Bazley against Temple for masses 1, 1 and 50 and charges −3/2, −1 and 3

In the 3D continuum (ħ = 1), three particles with masses 1, 1 and 50 and charges −3/2, −1 and 3 have
H = p₁²/2 + p₂²/2 + p₃²/100 + 3/(2r₁₂) − 9/(2r₁₃) − 3/r₂₃.
E is the bottom of the spectrum at zero total momentum, with no exchange symmetry imposed.

Final and intermediate bounds are rounded outwards (lower ones down, upper ones up), with the masses around a fixed centre rounded up. Gaps come from the printed bounds.

1. Bazley's projection. Since p₃² = (p₁ + p₂)² = p₁²/2 − p₂² + 2((1/2)p₁ + p₂)², the kinetic energy is at least that of masses 0.991 and 1.03 around a fixed centre. Without 3/(2r₁₂) the ground state is exp(−4.4595r₁₃ − 3.09r₂₃), at −10.033875 − 4.635 = −14.668875, and the next level is 3.47625 higher. That alone gives E ≥ −14.669. The bare ground state has ⟨r₁₂⟩ = 3/8.919 + 3/6.18 − (3·4.4595² + 7·4.4595·3.09 + 3·3.09²)/(2·7.5495³) ≤ 0.6071, so by Cauchy–Schwarz 3/(2r₁₂) is at least (3/2)/0.6071 times its projector. That lifts this one state and leaves the next level where it is.
E ≥ −14.668875 + min((3/2)/0.6071, 3.47625) ≥ −12.199. It also shows that H's second level is at least −11.193.

2. Screened exponents. For ψ = exp(−4.3r₁₃ − 2r₂₃),
Hψ/ψ = −11.4699 − 0.114/r₁₃ − 0.96/r₂₃ + 3/(2r₁₂) − 0.172·cos θ, with θ the angle at 3.
1/r₁₃ has mean and standard deviation 4.3, and 1/r₂₃ has 2; cos θ has mean 0 and variance 1/3. These are independent. Particle 2's cloud has the potential 1/r − (2 + 1/r)e^(−4r), and ⟨1/r₁₂²⟩ = ∫k dk/((1 + k²/73.96)(1 + k²/16))².
⟨1/r₁₂⟩ = 4.3·2·(4.3² + 3·4.3·2 + 2²)/6.3³ ≈ 1.660864
⟨1/r₁₂²⟩ = 2·8.6²·22.49/14.49² − 8·8.6⁴·ln(4.3/2)/14.49³ ≈ 4.834075, so Var(1/r₁₂) ≈ 2.0756
⟨1/(r₁₂r₁₃)⟩ = 4.3²·2·8.3/6.3² ≈ 7.733283, so their covariance is about 0.59157
⟨1/(r₁₂r₂₃)⟩ = 2²·4.3·10.6/6.3² ≈ 4.593600, so their covariance is about 1.2719
⟨cos θ/r₁₂⟩ = 8.6²/6.3³ ≈ 0.29578
H's mean is −11.4699 − 0.114·4.3 − 0.96·2 + (3/2)·1.660864, between −11.389 and −11.388, so E ≤ −11.388. Its variance, about (0.114·4.3)² + (0.96·2)² + 0.172²/3 + (9/4)·2.0756 − 0.342·0.59157 − 2.88·1.2719 − 0.516·0.29578, is at most 4.589.
Temple's inequality, mean − variance/(second level − mean), gives E ≥ −11.389 − 4.589/(11.388 − 11.193) ≥ −34.923.

Result: −12.199 ≤ E ≤ −11.388. Relative to the trial state's total binding, 11.388, the gaps are 28.8% (no repulsion), 7.1% (Bazley) and 207% (Temple, screened exponents). A large basis gives −11.474 (uncertified), 0.725 above the lower bound and 0.086 below the upper. By Eckart's inequality, the ground state's weight in exp(−4.3r₁₃ − 2r₂₃) is at least (11.388 − 11.193)/(12.199 − 11.193) ≥ 0.19.

Second case. Three particles with masses 1, 1 and 50 and charges −3/4, −1 and 4 have
H = p₁²/2 + p₂²/2 + p₃²/100 + 3/(4r₁₂) − 3/r₁₃ − 4/r₂₃.

1. Bazley's projection. Since p₃² = (p₁ + p₂)² = −p₁²/2 + p₂²/3 + (2/3)((3/2)p₁ + p₂)², the kinetic energy is at least that of masses 1.02 and 0.994 around a fixed centre. Without 3/(4r₁₂) the ground state is exp(−3.06r₁₃ − 3.976r₂₃), at −4.59 − 7.952 = −12.542, and the next level is 3.4425 higher. That alone gives E ≥ −12.542. The bare ground state has ⟨r₁₂⟩ = 3/6.12 + 3/7.952 − (3·3.06² + 7·3.06·3.976 + 3·3.976²)/(2·7.036³) ≤ 0.6369, so by Cauchy–Schwarz 3/(4r₁₂) is at least (3/4)/0.6369 times its projector.
E ≥ −12.542 + min((3/4)/0.6369, 3.4425) ≥ −11.365. It also shows that H's second level is at least −9.100.

2. Unscreened exponents. For ψ = exp(−2.94r₁₃ − 3.92r₂₃),
Hψ/ψ = −12.2451 − 0.0012/r₁₃ − 0.0016/r₂₃ + 3/(4r₁₂) − 0.230496·cos θ, with θ the angle at 3.
1/r₁₃ has mean and standard deviation 2.94, and 1/r₂₃ has 3.92; cos θ has mean 0 and variance 1/3. These are independent. Particle 2's cloud has the potential 1/r − (3.92 + 1/r)e^(−7.84r), and ⟨1/r₁₂²⟩ = ∫k dk/((1 + k²/34.5744)(1 + k²/61.4656))².
⟨1/r₁₂⟩ = 2.94·3.92·(2.94² + 3·2.94·3.92 + 3.92²)/6.86³ ≈ 2.09143
⟨1/r₁₂²⟩ = 2·11.5248²·24.01/6.7228² − 8·11.5248⁴·ln(3.92/2.94)/6.7228³ ≈ 7.49559, so Var(1/r₁₂) ≈ 3.1215
⟨1/(r₁₂r₁₃)⟩ = 2.94²·3.92·10.78/6.86² = 7.7616, so their covariance is about 1.6128
⟨1/(r₁₂r₂₃)⟩ = 3.92²·2.94·9.8/6.86² = 9.408, so their covariance is about 1.2096
⟨cos θ/r₁₂⟩ = 11.5248²/6.86³ ≈ 0.41143
H's mean is −12.2451 − 0.0012·2.94 − 0.0016·3.92 + (3/4)·2.09143, between −10.687 and −10.686, so E ≤ −10.686. Its variance, about (0.0012·2.94)² + (0.0016·3.92)² + 0.230496²/3 + (9/16)·3.1215 − 0.0018·1.6128 − 0.0024·1.2096 − 0.345744·0.41143, is at most 1.626.
Temple's inequality, mean − variance/(second level − mean), gives E ≥ −10.687 − 1.626/(10.686 − 9.100) ≥ −11.713.

3. Screened exponents. For ψ = exp(−2.6r₁₃ − 3.8r₂₃),
Hψ/ψ = −10.812 − 0.348/r₁₃ − 0.124/r₂₃ + 3/(4r₁₂) − 0.1976·cos θ.
1/r₁₃ has mean and standard deviation 2.6, and 1/r₂₃ has 3.8.
⟨1/r₁₂⟩ = 2.6·3.8·(2.6² + 3·2.6·3.8 + 3.8²)/6.4³ ≈ 1.916119
⟨1/r₁₂²⟩ = 2·9.88²·21.2/7.68² − 8·9.88⁴·ln(3.8/2.6)/7.68³ ≈ 6.310193, so Var(1/r₁₂) ≈ 2.6387
⟨1/(r₁₂r₁₃)⟩ = 2.6²·3.8·10.2/6.4² ≈ 6.396914, so their covariance is about 1.4150
⟨1/(r₁₂r₂₃)⟩ = 3.8²·2.6·9/6.4² ≈ 8.249414, so their covariance is about 0.96816
⟨cos θ/r₁₂⟩ = 9.88²/6.4³ ≈ 0.37237
H's mean is −10.812 − 0.348·2.6 − 0.124·3.8 + (3/4)·1.916119, between −10.751 and −10.750, so E ≤ −10.750. Its variance, about (0.348·2.6)² + (0.124·3.8)² + 0.1976²/3 + (9/16)·2.6387 − 0.522·1.4150 − 0.186·0.96816 − 0.2964·0.37237, is at most 1.509.
Temple's inequality gives E ≥ −10.751 − 1.509/(10.750 − 9.100) ≥ −11.666.

4. Retuned exponents, aimed at Temple's bound. For ψ = exp(−2.77r₁₃ − 3.86r₂₃),
Hψ/ψ = −11.511975 − 0.1746/r₁₃ − 0.0628/r₂₃ + 3/(4r₁₂) − 0.213844·cos θ.
1/r₁₃ has mean and standard deviation 2.77, and 1/r₂₃ has 3.86.
⟨1/r₁₂⟩ = 2.77·3.86·(2.77² + 3·2.77·3.86 + 3.86²)/6.63³ ≈ 2.00498
⟨1/r₁₂²⟩ = 2·10.6922²·22.5725/7.2267² − 8·10.6922⁴·ln(3.86/2.77)/7.2267³ ≈ 6.89783, so Var(1/r₁₂) ≈ 2.8779
⟨1/(r₁₂r₁₃)⟩ = 2.77²·3.86·10.49/6.63² ≈ 7.06798, so their covariance is about 1.5142
⟨1/(r₁₂r₂₃)⟩ = 3.86²·2.77·9.4/6.63² ≈ 8.82582, so their covariance is about 1.0866
⟨cos θ/r₁₂⟩ = 10.6922²/6.63³ ≈ 0.39228
H's mean is −11.511975 − 0.1746·2.77 − 0.0628·3.86 + (3/4)·2.00498, between −10.735 and −10.734, so E ≤ −10.734. Its variance, about (0.1746·2.77)² + (0.0628·3.86)² + 0.213844²/3 + (9/16)·2.8779 − 0.2619·1.5142 − 0.0942·1.0866 − 0.320766·0.39228, is at most 1.302.
Temple's inequality gives E ≥ −10.735 − 1.302/(10.734 − 9.100) ≥ −11.532.

Result: −11.365 ≤ E ≤ −10.750. Relative to the trial state's total binding, 10.750, the gaps are 16.7% (no repulsion), 5.7% (Bazley), 9.0% (Temple, unscreened exponents), 8.5% (Temple, screened exponents) and 7.3% (Temple, retuned exponents). A large basis gives −10.776 (uncertified). By Eckart's inequality, the ground state's weight in exp(−2.6r₁₃ − 3.8r₂₃) is at least (10.750 − 9.100)/(11.365 − 9.100) ≥ 0.72.